Weighted clusters for the spin-1/2 Heisenberg model on the frustrated bilayer triangular lattice, J = (1, 1, 1)

Spins 1/2 sit on the infinite frustrated bilayer triangular lattice. Its 2D cell has two sites (A1, A2), and A1(1,0) is A1 shifted by (1,0) cells. Each cell's 13 bonds form three symmetry classes:
class 1, J₁ = 1: A1–A1(1,0), A1–A1(0,1), A1–A1(1,−1), A2–A2(1,0), A2–A2(0,1), A2–A2(1,−1) (in a layer, making separate nets)
class 2, J₂ = 1: A1–A2 (rungs, making dimers)
class 3, J₃ = 1: A1–A2(1,0), A1–A2(−1,0), A1–A2(0,1), A1–A2(0,−1), A1–A2(1,−1), A1–A2(−1,1) (diagonals between the layers, making a connected net)
H = Σ J Sᵢ·Sⱼ counts each bond once, with ħ = 1. Bound the ground-state energy per site, e.

Bounds are rounded outwards (lower ones down, upper ones up), and a tiny safety margin can shift even round values. Gaps and percentages come from the printed numbers.

Let c₁, c₂, c₃ be the means of ⟨S·S⟩ over each class. Then e = 3c₁ + 0.5 c₂ + 3c₃. Adding angular momenta shows −c₂ ≥ −1/4 on a bond and 8c₁ + 2c₂ + 8c₃ ≥ −3 on a complete multipartite graph of 1 + 1 + 1 + 1 + 3 sites (A1(1,0), A1(0,1), A2(1,0), A2(0,1), A1, A2, A1(1,1)). Multiplying by 0.25 and 0.375 and summing gives e ≥ −1.1875.

Any state bounds e from above. These repeat a unit along the given cell vectors, perhaps with commuting or disjoint gates on top, so that interval arithmetic can evaluate them on the infinite lattice.
optimized unit | repeated by | e ≤
six unentangled spins | (1,1) (1,−2) | −0.625 + 10⁻⁶
six spins with 39 commuting gates exp(−iθSᶻSᶻ), one a bond, in local axes | (1,1) (1,−2) | −0.7523
one 16-site and one 8-site cluster | (3,0) (2,−4) | −0.7071
one 16-site and one 2-site cluster joined by four 4-site gates | (3,0) (0,3) | −0.7408

For Anderson's cluster bound, spread one cell's total couplings, 6 for c₁, 1 for c₂ and 6 for c₃, over the matching terms in a cluster, to make an operator W. Averaged over its symmetry copies, ⟨W⟩ = 2e in the ground state, so e ≥ λ/2 for its lowest eigenvalue λ. The weights can be tuned, and other terms added with weights that cancel over equivalent places, since neither changes that average. These are six of 50 clusters tried with tuned weights, each the best trade-off of bound and simplicity in its size range, except IV, picked as a weaker contrast:
I, a 5-site simplex: A1, A2, A1(1,0), A2(1,0), A2(0,1)
II, a tetrahedron with four of its 16 neighbours: A1, A2, A1(1,0), A2(1,0), A1(0,1), A2(0,1), A1(1,−1), A2(1,−1)
III, A1 with ten of its 13 neighbours: A1, A1(−1,0), A2, A2(−1,0), A1(0,−1), A1(−1,1), A2(0,−1), A2(−1,1), A1(1,0), A1(0,1), A1(1,−1)
IV, a 6-site simplex with six of its 18 neighbours: A1, A2, A1(1,0), A1(0,1), A2(1,0), A2(0,1), A1(1,1), A1(1,−1), A1(−1,1), A2(1,1), A2(1,−1), A2(−1,1)
V, A1 with twelve of its 13 neighbours: A1, A1(1,0), A1(−1,0), A1(0,1), A1(0,−1), A1(1,−1), A1(−1,1), A2(1,0), A2(−1,0), A2(0,1), A2(0,−1), A2(1,−1), A2(−1,1)
VI, A1 with its 13 neighbours and two further sites: A1, A1(−1,0), A2, A2(−1,0), A1(0,−1), A1(−1,1), A2(0,−1), A2(−1,1), A1(1,0), A1(0,1), A1(1,−1), A2(0,1), A2(1,−1), A2(1,0), A1(1,−2), A1(−1,2)

The table has certified lower bounds on e, with the number of free weights in brackets. The gap is from a row's best bound to the best trial state's energy, relative to that energy's magnitude, 0.7523.
cluster | sites | bonds by class | equal weights | tuned weights | added pair terms | added four-site terms | gap | seconds
I | 5 | 4+2+4 | −1.3751 | −1.3751 (3) | none free | −1.3751 (4) | 83% | <0.1
II | 8 | 10+4+10 | −1.3751 | −1.1023 (3) | none free | −1.0326 (12) | 37% | 0.4
III | 11 | 17+4+15 | −1.1324 | −0.9781 (19) | −0.9752 (27) | not run | 30% | 2
IV | 12 | 18+6+18 | −1.0444 | −1.0001 (3) | none free | −1.0001 (27) | 33% | 1
V | 13 | 18+6+18 | −1.3578 | −0.8947 (3) | −0.8947 (5) | −0.8880 (75) | 18% | 10
VI | 16 | 28+7+28 | −1.0466 | −0.8947 (17) | −0.8834 (30) | not run | 17% | 41
On VI, tuned weights close 52% of the gap from −1.0466 and added pair terms 3.8%. The 11 sites of III beat the 12 of IV by 0.0249.

Number the sites of V from 1 to 13. Each row's terms share its weight evenly.
for | terms | equal weight | mean in a ground state of that W | tuned weight
c₁ | 1–2, 1–3, 1–4, 1–5, 1–6, 1–7 | 2 | −0.083 | 4.4
c₁ | 2–4, 2–6, 3–5, 3–7, 4–7, 5–6 | 2 | −0.329 | 0.8
c₁ | 8–10, 8–12, 9–11, 9–13, 10–13, 11–12 | 2 | −0.329 | 0.8
c₂ | 2–8, 3–9, 4–10, 5–11, 6–12, 7–13 | 1 | 0.250 | 1
c₃ | 1–8, 1–9, 1–10, 1–11, 1–12, 1–13 | 2 | −0.083 | 4.4
c₃ | 2–10, 2–12, 3–11, 3–13, 4–8, 4–13, 5–9, 5–12, 6–8, 6–11, 7–9, 7–10 | 4 | −0.329 | 1.6
Equal weights let c₃ be −0.329 on 2–10 but −0.083 on the equivalent 1–8. Tuning gives these two terms the weights 0.13 and 0.73, and both means become −0.170 in a mixture of the tuned W's lowest states. For total Sᶻ = 1/2, 3/2, 5/2, 7/2, 9/2, W's lowest levels are −1.7898, −1.7898, −1.7898, −1.7819, −1.6833, and no other sector goes below the least of them. With these rounded weights, interval Cholesky factorization proves W ≥ −1.7899, so e ≥ −0.8950. The table's −0.8947 comes from a separate certificate, with the weights tuned to seven decimals.

The best lower bound is the table's entry for VI with added pair terms, whose certificate isn't printed. So −0.8834 ≤ e ≤ −0.7523, which is 0.1273 to 0.2584 below the unentangled state's −0.625. Diagonalizing 18 sites with periods (3,0) (0,3) gives an uncertified −0.8750.
uncertified mean | optimum of cluster VI | best trial state | difference × coefficient in e
c₁ | −0.1681 | −0.1462 | 0.0657
c₂ | 0.2500 | 0.2500 | 0.0000
c₃ | −0.1681 | −0.1462 | 0.0657
The last column adds up to 0.1314, which differs from cluster VI's gap of 0.1311 owing to rounding.

Retuning cluster V, without added terms, at other values of J₂ gives these bounds, beside its uncertified means:
J₂ | e ≥ | c₁ | c₂ | c₃
0.25 | −0.9884 | −0.17 | 0.25 | −0.17
0.5 | −0.9572 | −0.17 | 0.25 | −0.17
0.75 | −0.9259 | −0.17 | 0.25 | −0.17
1.25 | −0.8655 | −0.17 | 0.22 | −0.17
1.5 | −0.8525 | −0.14 | 0.02 | −0.14
2 | −0.8723 | −0.08 | −0.37 | −0.08
Used as a trial state at another J₂, the original ground state has energy e + (0.5 c₂)(J₂ − 1), which can't be below that row's bound. Since e ≤ −0.7523, J₂ = 2 gives c₂ ≥ (−0.8723 + 0.7523)/0.5 ≥ −0.240.